Order of two Bloch levels at Y in an orthorhombic lattice with space group Pnma

A particle in the infinite continuum has H = −∇² + V, with

V = −0.4 C₁ + 0.5 C₂ − 0.4 C₃
C₁ = cos x cos z
C₂ = sin x sin y cos z
C₃ = sin 2x sin z

The coordinates are the phases bᵢ·r of the cell's reciprocal basis, so ∇² = ∂x² + 1.5∂y² + 0.5∂z², with energies in units of ħ²b₁²/2m. Reciprocal vectors G = (h, j, l) have integer entries, and |G|² = h² + 1.5j² + 0.5l².

At Bloch vector k = (0, 1/2, 0), sector A is odd under (x, y, z) → (x, −y + π, z) and (x + π, y, −z + π). Sector B is even under (x + π, y, −z + π), and odd under (x, −y + π, z). Bound their lowest levels, E_A and E_B, and Δ = E_B − E_A.

Bounds are rounded outwards (lower ones down, upper ones up), and each term in a sum's upper bound is rounded up. Percentages and bounds on Δ come from the printed numbers.

Term by term V ≥ −(0.4×1 + 0.5×1 + 0.4×1) = −1.3, and subdividing the cell proves V ≥ v = −0.753.

Sector A has symmetrized waves of kinetic energy 0.875, 1.375, 1.375, …, of which eleven are needed.

function | kinetic energy t | mean square
f₁ = cos(y/2) cos z − sin(y/2) cos z | 0.875 | 1/2
f₂ = cos(x + y/2) + sin(x − y/2) | 1.375 | 1
f₃ = sin(x + y/2) − cos(x − y/2) | 1.375 | 1
f₄ = cos(x + y/2) cos 2z + sin(x − y/2) cos 2z | 3.375 | 1/2
f₅ = sin(x + y/2) cos 2z − cos(x − y/2) cos 2z | 3.375 | 1/2
f₆ = cos(x + 3y/2) − sin(x − 3y/2) | 4.375 | 1
f₇ = sin(x + 3y/2) + cos(x − 3y/2) | 4.375 | 1
f₈ = sin(2x + y/2) sin 2z − cos(2x − y/2) sin 2z | 6.375 | 1/2
f₉ = cos(2x + y/2) sin 2z + sin(2x − y/2) sin 2z | 6.375 | 1/2
f₁₀ = cos(x + 3y/2) cos 2z − sin(x − 3y/2) cos 2z | 6.375 | 1/2
f₁₁ = sin(x + 3y/2) cos 2z + cos(x − 3y/2) cos 2z | 6.375 | 1/2

C₁f₁ = (1/4) f₂ − (1/4) f₃ + (1/4) f₄ − (1/4) f₅
C₂f₁ = −(1/8) f₂ − (1/8) f₃ − (1/8) f₄ − (1/8) f₅ − (1/8) f₆ + (1/8) f₇ − (1/8) f₁₀ + (1/8) f₁₁
C₃f₁ = (1/4) f₈ + (1/4) f₉
Vf₁ = −0.1625 f₂ + 0.0375 f₃ − 0.1625 f₄ + 0.0375 f₅ − 0.0625 f₆ + 0.0625 f₇ − 0.1 f₈ − 0.1 f₉ − 0.0625 f₁₀ + 0.0625 f₁₁

So f₁ has energy θ = 0.875, and squared couplings (after normalization) w₂ = 0.1625²×2 = 0.0528125, w₃ = 0.0375²×2 = 0.0028125, w₄ = 0.1625² = 169/6400, w₅ = 0.0375² = 9/6400, w₆ = 0.0625²×2 = 0.0078125, w₇ = 0.0625²×2 = 0.0078125, w₈ = 0.1² = 0.01, w₉ = 0.1² = 0.01, w₁₀ = 0.0625² = 1/256 and w₁₁ = 0.0625² = 1/256. W = V − v is nonnegative with mean 0.753 in f₁, so Cauchy–Schwarz gives W ≥ |Wf₁⟩⟨Wf₁|/⟨f₁, Wf₁⟩ (Aronszajn). This rank-one term lifts the lowest level of −∇² + v from 0.122 to at least E, for any E between that and the next level, 0.622, at which Σ w/(t + v − E) ≤ 0.753²/(E − 0.122) − 0.753. At E = 0.53 the left side is 0.055625/0.092 + 0.0278125/2.092 + 0.015625/3.092 + 0.0278125/5.092 ≤ 0.605 + 0.014 + 0.006 + 0.006 = 0.631 and the right is at least 0.636, so E_A ≥ 0.53. V averages 0 in f₂, so f₁ + u f₂ has energy (0.875 − 0.65 u + 2.75 u²)/(1 + 2 u²), and u = 0.28 gives E_A ≤ 0.79.

Sector B starts at t = 0.375, 0.875, 1.875, …, of which seven are needed.

function | t | mean square
g₁ = cos(y/2) − sin(y/2) | 0.375 | 1
g₂ = cos(x + y/2) cos z + sin(x − y/2) cos z | 1.875 | 1/2
g₃ = sin(x + y/2) cos z − cos(x − y/2) cos z | 1.875 | 1/2
g₄ = sin(2x + y/2) sin z − cos(2x − y/2) sin z | 4.875 | 1/2
g₅ = cos(2x + y/2) sin z + sin(2x − y/2) sin z | 4.875 | 1/2
g₆ = cos(x + 3y/2) cos z − sin(x − 3y/2) cos z | 4.875 | 1/2
g₇ = sin(x + 3y/2) cos z + cos(x − 3y/2) cos z | 4.875 | 1/2

C₁g₁ = (1/2) g₂ − (1/2) g₃
C₂g₁ = −(1/4) g₂ − (1/4) g₃ − (1/4) g₆ + (1/4) g₇
C₃g₁ = (1/2) g₄ + (1/2) g₅
Vg₁ = −0.325 g₂ + 0.075 g₃ − 0.2 g₄ − 0.2 g₅ − 0.125 g₆ + 0.125 g₇

Here θ = 0.375, and w₂ = 0.325²/2 = 0.0528125, w₃ = 0.075²/2 = 0.0028125, w₄ = 0.2²/2 = 0.02, w₅ = 0.2²/2 = 0.02, w₆ = 0.125²/2 = 0.0078125 and w₇ = 0.125²/2 = 0.0078125. Now W has mean 0.753, and E = 0.12 lies between −0.378 and 0.122. The sum is 0.055625/1.002 + 0.055625/4.002 ≤ 0.056 + 0.014 = 0.070, against 0.753²/0.498 − 0.753 ≥ 0.385, so E_B ≥ 0.12. V averages 0 in g₂, so g₁ + u g₂ has energy (0.375 − 0.325 u + 0.9375 u²)/(1 + 0.5 u²), and u = 0.21 gives E_B ≤ 0.35.

So far −0.67 ≤ Δ ≤ −0.18, which already puts B lower. Now let P project on a sector's n functions of least kinetic energy, listed above or not. Ritz's upper bound ignores the rest. Schur's lower bound keeps the couplings to them, but lowers V to −0.753 among them. Aronszajn's lowers W = V + 0.753 ≥ 0 to WP(PWP)⁻¹PW, and also bounds the second level, which Temple's inequality needs.

sector | n | Ritz (upper) | Schur | Aronszajn | Temple | (upper − best lower)/splitting | time
A | 1 | 0.88 | 0.47 | 0.53 | no bound | 81% | 4 ms
A | 3 | 0.782 | 0.749 | 0.751 | 0.538 | 7.1% | 4 ms
A | 8 | 0.771 | 0.757 | 0.758 | 0.682 | 3.0% | 5 ms
A | 19 | 0.7650 | 0.7592 | 0.7593 | 0.7126 | 1.3% | 6 ms
A | 42 | 0.759978 | 0.759962 | 0.759962 | 0.759650 | 0.0037% | 9 ms
A | 97 | 0.75996383 | 0.75996341 | 0.75996341 | 0.75994929 | 9.7×10⁻⁵% | 19 ms
B | 1 | 0.38 | 0.12 | 0.12 | no bound | 60% | 3 ms
B | 4 | 0.339 | 0.323 | 0.323 | 0.225 | 3.7% | 4 ms
B | 9 | 0.339 | 0.323 | 0.324 | 0.228 | 3.5% | 5 ms
B | 23 | 0.32623 | 0.32611 | 0.32611 | 0.32436 | 0.028% | 5 ms
B | 55 | 0.3261299 | 0.3261231 | 0.3261231 | 0.3259424 | 0.0016% | 10 ms

Hence −0.43384073 ≤ Δ ≤ −0.43383351, and B is lower. Among all the levels at this k (uncertified), E_A is shared by bands 3 and 4 and E_B is shared by bands 1 and 2.

First-order perturbation theory gives Δ = −0.5. Second order gives 0.875 − 0.055625/0.5 − 0.0278125/2.5 − 0.015625/3.5 − 0.0278125/5.5 ≈ 0.74310 for A, which is provably too low, by about 3.9% of |Δ|. For B it gives 0.375 − 0.055625/1.5 − 0.055625/4.5 ≈ 0.32556, which is provably too low, by about 0.13% of |Δ|.

Against E_B ≈ 0.32612, at n = 9 the Ritz value, 0.33837, is 0.01225 too high and the Schur bound, 0.32374, is 0.00238 too low. The omitted part of the state has mean kinetic energy 4.9 and mean potential −0.02 (uncertified), where the bound assumes −0.753. Giving every omitted function the least of their kinetic energies, 4.375, makes the Schur bound 0.32145, which multiplies its error by 2.0. Using the floor −1.3 instead makes the Schur bound 0.32129, which multiplies its error by 2.0.